A waveguide of width 3 with four bulges

x | 0 | 2 | 3 | 4 | 7 | 11 | 14 | 20 | 22 | 24 | 28
ceiling | 3 | 5 | 2 | 3 | 1 | 1 | 1 | −1 | 1 | 1 | −1
floor | 0 | −1 | −1 | −3 | −4 | −4 | −5 | −4 | −3 | −3 | −4

Two hard walls run straight between these heights, and level beyond them. Bound the eigenvalues λₙ of −∇² below the continuum.

Bounds are rounded outwards (lower ones down, upper ones up), and all levels with the potential V are rounded down. Gaps and percentages come from the printed numbers.

The continuum's edge is π²/9 = 1.096623. A cross-section of width w costs at least V = π²/w², so the lowest level of −f″ + Vf is a lower bound. Trial states f(x) times the local transverse ground state instead see W = V + (π²(a² + ab + b²)/3 + (a − b)²/4)/w², where a and b are the floor's and ceiling's slopes. So every level of −f″ + Wf is an upper bound (Born–Huang).

x | w | a, b | Ww²
0 to 2 | 3 to 6 | −1/2, 1 | 5π²/4 + 9/16 = 12.90
2 to 3 | 6 to 3 | 0, −3 | 4π² + 9/4 = 41.73
3 to 4 | 3 to 6 | −2, 1 | 2π² + 9/4 = 21.99
4 to 7 | 6 to 5 | −1/3, −2/3 | 34π²/27 + 1/36 = 12.46
7 to 11 | 5 | 0, 0 | π² = 9.870
11 to 14 | 5 to 6 | −1/3, 0 | 28π²/27 + 1/36 = 10.26
14 to 20 | 6 to 3 | 1/6, −1/3 | 37π²/36 + 1/16 = 10.21
20 to 22 | 3 to 4 | 1/2, 1 | 19π²/12 + 1/16 = 15.69
22 to 24 | 4 | 0, 0 | π² = 9.870
24 to 28 | 4 to 3 | −1/4, −1/2 | 55π²/48 + 1/64 = 11.32

At the energy edge − κ², the solution that decays on the left starts with f′/f = κ. By Sturm, a level lies lower exactly if f has a node or ends with f′/f < −κ. In unit steps, integrate with each step's least V at κ = 0.86, and with its largest W at κ = 0.81. The integration carries unrounded values.

to x | w there | least V | f′/f | largest W | f′/f
1 | 9/2 | 0.487 | 0.540 | 1.433 | 0.969
2 | 6 | 0.274 | 0.292 | 0.637 | 0.604
3 | 3 | 0.274 | 0.159 | 4.636 | 2.012
4 | 6 | 0.274 | 0.064 | 2.443 | 1.445
5 | 17/3 | 0.274 | −0.020 | 0.388 | 0.563
6 | 16/3 | 0.307 | −0.072 | 0.438 | 0.358
7 | 5 | 0.347 | −0.089 | 0.498 | 0.307
8 | 5 | 0.395 | −0.057 | 0.395 | 0.199
9 | 5 | 0.395 | −0.020 | 0.395 | 0.127
10 | 5 | 0.395 | 0.017 | 0.395 | 0.071
11 | 5 | 0.395 | 0.054 | 0.395 | 0.023
12 | 16/3 | 0.347 | 0.041 | 0.411 | −0.007
13 | 17/3 | 0.307 | −0.009 | 0.361 | −0.090
14 | 6 | 0.274 | −0.095 | 0.320 | −0.238
15 | 11/2 | 0.274 | −0.200 | 0.337 | −0.458
16 | 5 | 0.326 | −0.289 | 0.408 | −0.913
17 | 9/2 | 0.395 | −0.352 | 0.504 | −8.0
18 | 4 | 0.487 | −0.343 | 0.638 | node
19 | 7/2 | 0.617 | −0.151 | 0.833 | –
20 | 3 | 0.806 | 0.277 | 1.134 | –
21 | 7/2 | 0.806 | 0.539 | 1.743 | –
22 | 4 | 0.617 | 0.520 | 1.281 | –
23 | 4 | 0.617 | 0.513 | 0.617 | –
24 | 4 | 0.617 | 0.511 | 0.617 | –
25 | 15/4 | 0.617 | 0.510 | 0.805 | –
26 | 7/2 | 0.702 | 0.562 | 0.924 | –
27 | 13/4 | 0.806 | 0.640 | 1.072 | –
28 | 3 | 0.934 | 0.732 | 1.258 | –

The first ends above −0.86 with no node, so no level is below 0.3570. The second has a node, so λ₁ ≤ 0.4406. These and finer steps give these levels, where with V only the first is a bound:

step | levels with V | with W
1 | 0.3581, 0.4030, 0.5561, 0.6903, 0.7509, 0.8836, 1.0168 | 0.4277, 0.5686, 0.7817, 0.9241, 1.0200
1/4 | 0.3828, 0.4506, 0.6030, 0.7372, 0.7811, 0.9222, 1.0596 | 0.4120, 0.5450, 0.7388, 0.8859, 0.9620
1/32 | 0.3884, 0.4659, 0.6223, 0.7540, 0.7943, 0.9361, 1.0718 | 0.4076, 0.5386, 0.7269, 0.8759, 0.9455, 1.09139

Cutting off a lead 1.5 widths down with a Robin wall of coefficient κ leaves a tail that costs at least its threshold minus κ². So λₙ is at least the smaller of that and the cut region's n-th level, which finite elements bound by Lehmann–Goerisch. The same functions, with tails that decay at the rate κ, give upper bounds. Binding is the edge minus the upper bound.

n | κ | lower | upper | binding/edge | gap/binding
1 | 0.8324 | 0.403536 | 0.403537 | 63.2% | 0.00014%
2 | 0.7569 | 0.523595 | 0.523601 | 52.3% | 0.0010%
3 | 0.632 | 0.696962 | 0.696988 | 36.4% | 0.0065%
4 | 0.4995 | 0.846937 | 0.846972 | 22.8% | 0.014%
5 | 0.4703 | 0.87525 | 0.87536 | 20.2% | 0.050%
6 | 0.325 | 0.990847 | 0.990924 | 9.64% | 0.073%

Neumann cuts at x = 0 and 28 leave level 7 at or above 1.135, so exactly six levels lie below the edge. Of the binding energies of the first six, in steps of 1/32, V gives 102%, 110%, 119%, 137%, 137% and 152%, and W gives 99%, 97%, 93%, 88%, 68% and 5%. The stepped V also has one spurious level.